The saturation field of the spin-1 Heisenberg branched chain with biquadratic exchange

Each cell n ∈ ℤ has spins aₙ, bₙ and cₙ of length 1 (ħ = 1), and

H = H₀ − h Sᶻ_total, with H₀ = Σₙ [aₙ·cₙ + cₙ·aₙ₊₁ + aₙ·bₙ − 0.5 [(aₙ·cₙ)² + (cₙ·aₙ₊₁)² + (aₙ·bₙ)²]].

Bracket h_sat, the least h at which the polarized state is a ground state.

Bounds and percentage ranges are rounded outwards (lower ends down, upper ends up), but values after ≈ are rounded to the nearest. Excesses come from the printed numbers.

The polarized state has ⟨H₀⟩ = 3 × 1 − 3 × 0.5 × 1 = 1.5 per cell. A magnon (one spin lowered by a step) of momentum k costs an eigenvalue of h + T, where the Hermitian matrix T has

T_aa = −3, T_bb = −1, T_cc = −2, T_ab = 1, T_ac = 1 + e^(−ik), T_bc = 0.

With u = cos k, det(h + T) = h³ − 6h² − 2uh + 8h + 2u − 2. This is h(h² − 6h + 6) at k = 0 and (h − 2)(h² − 4h + 2) at k = π. Over all k, the largest root in h occurs at k = 0. Below it a magnon lowers the energy, so h_sat ≥ h₁ = 3 + √3 ≈ 4.73205.

N magnons that change H₀ by E prove h_sat ≥ −E/N. A site named twice is lowered twice. On Bloch sums of the magnon pairs a₁a₁, a₁c₁, c₁c₁ and c₁a₂ with momentum 0, H₀ changes by [[−7.5, 1.5, −1, 1.5], [1.5, −4.5, 1.5, 0], [−1, 1.5, −5, 1.5], [1.5, 0, 1.5, −4.5]], with lowest level at most −9.4432, so h_sat ≥ 4.7216, not yet above h₁. Each row below limits the span from the first magnon to the last, in sites ordered a₁, b₁, c₁, a₂, …, which cramps the larger N.

N | greatest span | states | momentum | mean span | h_sat ≥ | above h₁?
2 | 48 | 147 | 0 | 0.9 | 5.0593 | yes
3 | 24 | 972 | 0 | 9.4 | 4.9493 | yes
4 | 12 | 1290 | 0 | 7.6 | 4.9947 | yes
5 | 8 | 1134 | 0 | 6.3 | 4.6528 | no
6 | 6 | 648 | 0 | 5.9 | 4.2663 | no

The two magnons favour a₁a₁ (44%), a₁c₁ (13%) and c₁a₂ (13%), with the rest spread over other configurations.

From above, H is the sum of the translates of

K = a₁·c₁ + c₁·a₂ + a₁·b₁ − (1/2) [(a₁·c₁)² + (c₁·a₂)² + (a₁·b₁)²] − h[(1/2) (aᶻ₁ + aᶻ₂) + bᶻ₁ + cᶻ₁],

whose polarized state lies below all its states with 1, 2, 3 and 4 magnons beyond h ≈ 5.236, 6.0482, 4.944 and 4.480 respectively (no larger number needs more than the highest of these), so h_sat ≤ 6.049. Longer runs of sites, and added terms that cancel between translates, give these upper bounds:

best cluster tried of each length | equal shares | best terms added | excess over 5.0593 | time
a₁…a₂ | 6.049 | 5.209 | 3.0% | 0.1 s
c₁…a₃ | 7.676 | 5.148 | 1.8% | 0.1 s
a₁…c₂ | 6.679 | 5.146 | 1.7% | 0.8 s

So 5.0593 ≤ h_sat ≤ 5.146, which exceeds h₁ by 6.9 to 8.8%. The lower bound comes from the row with N = 2 and greatest span 48, and the upper from the row a₁…c₂, by separate certificates that are not printed.

With coupling g on (aₙ·cₙ)² + (cₙ·aₙ₊₁)² + (aₙ·bₙ)², and 2, 3 and 4 magnons kept within spans of only 32, 16 and 10 sites, which can understate or hide their binding:

g | h₁ | reached at | from 2 to 4 magnons | best upper bound on a₁…c₂
−0.25 | 3 + √3 ≈ 4.7321 | k = 0 | not needed | 4.7321
−0.75 | 3 + √3 ≈ 4.7321 | k = 0 | 5.6789 (N = 2) | 5.7513
−1 | 3 + √3 ≈ 4.7321 | k = 0 | 6.3446 (N = 2) | 6.4016
−1.5 | 3 + √3 ≈ 4.7321 | k = 0 | 7.7222 (N = 2) | 7.7603
−2 | 3 + √3 ≈ 4.7321 | k = 0 | 9.1248 (N = 2) | 9.1529